Bound states of a network with eight attractive vertices and three leads

The wires are BC, CK, IJ of length 1; AB, AD, BE, CF, CJ, EF, EH, GI of length 2; AH, DG, JK of length 3. Half-infinite leads start at D (two of them) and I. A continuous ψ has the energy ∫ψ′² + Σαψ(vertex)², with α = −3/2 at I, J and K; α = −1 at D and F; α = −1/2 at A, G and H; α = 0 at B, C and E. Count the levels λ = −κ² below the continuum, and bound them.

Bounds on λ and κ are rounded outwards (lower ones down, upper ones up), and for the supersolution κ coth κℓ is rounded down and κ/sinh κℓ up. Percentages and factors come from the printed bounds, and are rounded up.

For given vertex values, named after the vertices, the least energy is approached with ψ linear on the wires and nearly constant on the leads:

5A²/6 + 2B² + 3C² − D²/6 + 3E²/2 + G²/3 + H²/3 + J²/3 − K²/6 − AB − AD − 2AH/3 − 2BC − BE − CF − CJ − 2CK − 2DG/3 − EF − EH − GI − 2IJ − 2JK/3
= −(1/6)(D + 3A + 2G)² + (G + A − I/2)² + (1/3)(H − A − 3E/2)² − (1/4)(I − 2A + 4J)² − (1/6)(K + 6C + 2J)² + 5(J − 2A/5 + 3C/10)² + (6/5)(A − 5B/12 + C/2 − 5E/12)² + (43/24)(B − 18C/43 − 17E/43)² + (1365/172)(C − 8E/1365 − 86F/1365)² + (1427/5460)(E − 2746F/1427)² − (1426/1427)F².

With four negative squares, there are exactly four negative levels.

Cutting every wire at its midpoint lowers all levels, and forcing ψ = 0 at a vertex's neighbours raises the lowest. Either way, each attractive vertex is left at the centre of a star, whose κ solves one equation.

vertex | cut star | pinned star
A | κ[2 tanh(κ) + tanh(3κ/2)] = 1/2, κ ≤ 0.393 | unbound: Σ1/ℓ = 4/3 ≥ 1/2
D | κ[2 + tanh(κ) + tanh(3κ/2)] = 1, κ ≤ 0.354 | κ[2 + coth(2κ) + coth(3κ)] = 1, κ ≥ 0.0782
F | κ[2 tanh(κ)] = 1, κ ≤ 0.772 | unbound: Σ1/ℓ = 1 ≥ 1
G, H | κ[tanh(κ) + tanh(3κ/2)] = 1/2, κ ≤ 0.475 | unbound: Σ1/ℓ = 5/6 ≥ 1/2
I | κ[1 + tanh(κ/2) + tanh(κ)] = 3/2, κ ≤ 0.752 | unbound: Σ1/ℓ = 3/2 ≥ 3/2
J | κ[tanh(κ/2) + tanh(κ) + tanh(3κ/2)] = 3/2, κ ≤ 0.8 | unbound: Σ1/ℓ = 11/6 ≥ 3/2
K | κ[tanh(κ/2) + tanh(3κ/2)] = 3/2, κ ≤ 1.065 | κ[coth(κ) + coth(3κ)] = 3/2, κ ≥ 0.363

So −1.14 ≤ λ₁ ≤ −0.131.

For given vertex values, the least energy plus κ²∫ψ² is a quadratic form. Its matrix Q has the diagonal α + κ×(leads) + Σκ coth κℓ and the off-diagonals −κ/sinh κℓ. At κ = 0.73, (κ coth κℓ, κ/sinh κℓ) is (1.171, 0.917) for ℓ = 1; (0.813, 0.359) for ℓ = 2; (0.748, 0.166) for ℓ = 3. Rounded down and applied to (4, 13, 34, 3, 6, 23, 19, 3, 54, 64, 100), Q gives

A: 1.874×4 − 0.359×(13 + 3) − 0.166×3 = 1.254
B: 2.797×13 − 0.359×(4 + 6) − 0.917×34 = 1.593
C: 3.968×34 − 0.917×(13 + 100) − 0.359×(23 + 64) = 0.058
D: 2.021×3 − 0.359×4 − 0.166×19 = 1.473
E: 2.439×6 − 0.359×(13 + 23 + 3) = 0.633
F: 0.626×23 − 0.359×(34 + 6) = 0.038
G: 1.061×19 − 0.166×3 − 0.359×54 = 0.275
H: 1.061×3 − 0.166×4 − 0.359×6 = 0.365
I: 1.214×54 − 0.359×19 − 0.917×64 = 0.047
J: 1.232×64 − 0.359×34 − 0.917×54 − 0.166×100 = 0.524
K: 0.419×100 − 0.917×34 − 0.166×64 = 0.098

Such a positive vector with no negative row (a supersolution) makes Q positive semidefinite, so λ₁ ≥ −0.5329. In general Q has one negative pivot for each level below −κ². Take the pivots from A to K.

At κ = 0.728 they are 1.87, 2.73, 3.66, 1.94, 2.38, 0.530, 1.04, 0.981, 1.09, 0.418, 0.0041, and at 0.727 the negative one is K's −0.00014, so −0.5300 ≤ λ₁ ≤ −0.5285.
At κ = 0.543 they are 1.45, 2.34, 3.17, 1.23, 1.97, 0.215, 0.729, 0.591, 0.587, −0.757, 0.0034, and at 0.542 the negative ones are J's −0.77 and K's −0.00086, so −0.2949 ≤ λ₂ ≤ −0.2937.
At κ = 0.379 they are 1.15, 2.05, 2.81, 0.618, 1.66, −0.035, 0.443, 1.02, 0.051, −17.0, 0.0048, and at 0.378 the negative ones are F's −0.036, J's −19 and K's −0.0024, so −0.14365 ≤ λ₃ ≤ −0.14288.
At κ = 0.243 they are 0.968, 1.86, 2.59, 0.139, 1.43, −0.221, −0.201, 0.664, 0.617, −1.47, 0.013, and at 0.242 the negative ones are F's −0.22, G's −0.22, J's −1.6 and K's −0.0015, so −0.05905 ≤ λ₄ ≤ −0.05856.

Against those upper bounds, κ² of the deepest cut stars overstates the binding energies by at most a factor of 2.2, a factor of 2.2, a factor of 4.2 and a factor of 9.7, and the supersolution, with κ set just above the numerical ground state's, overstates the first by at most 0.84%.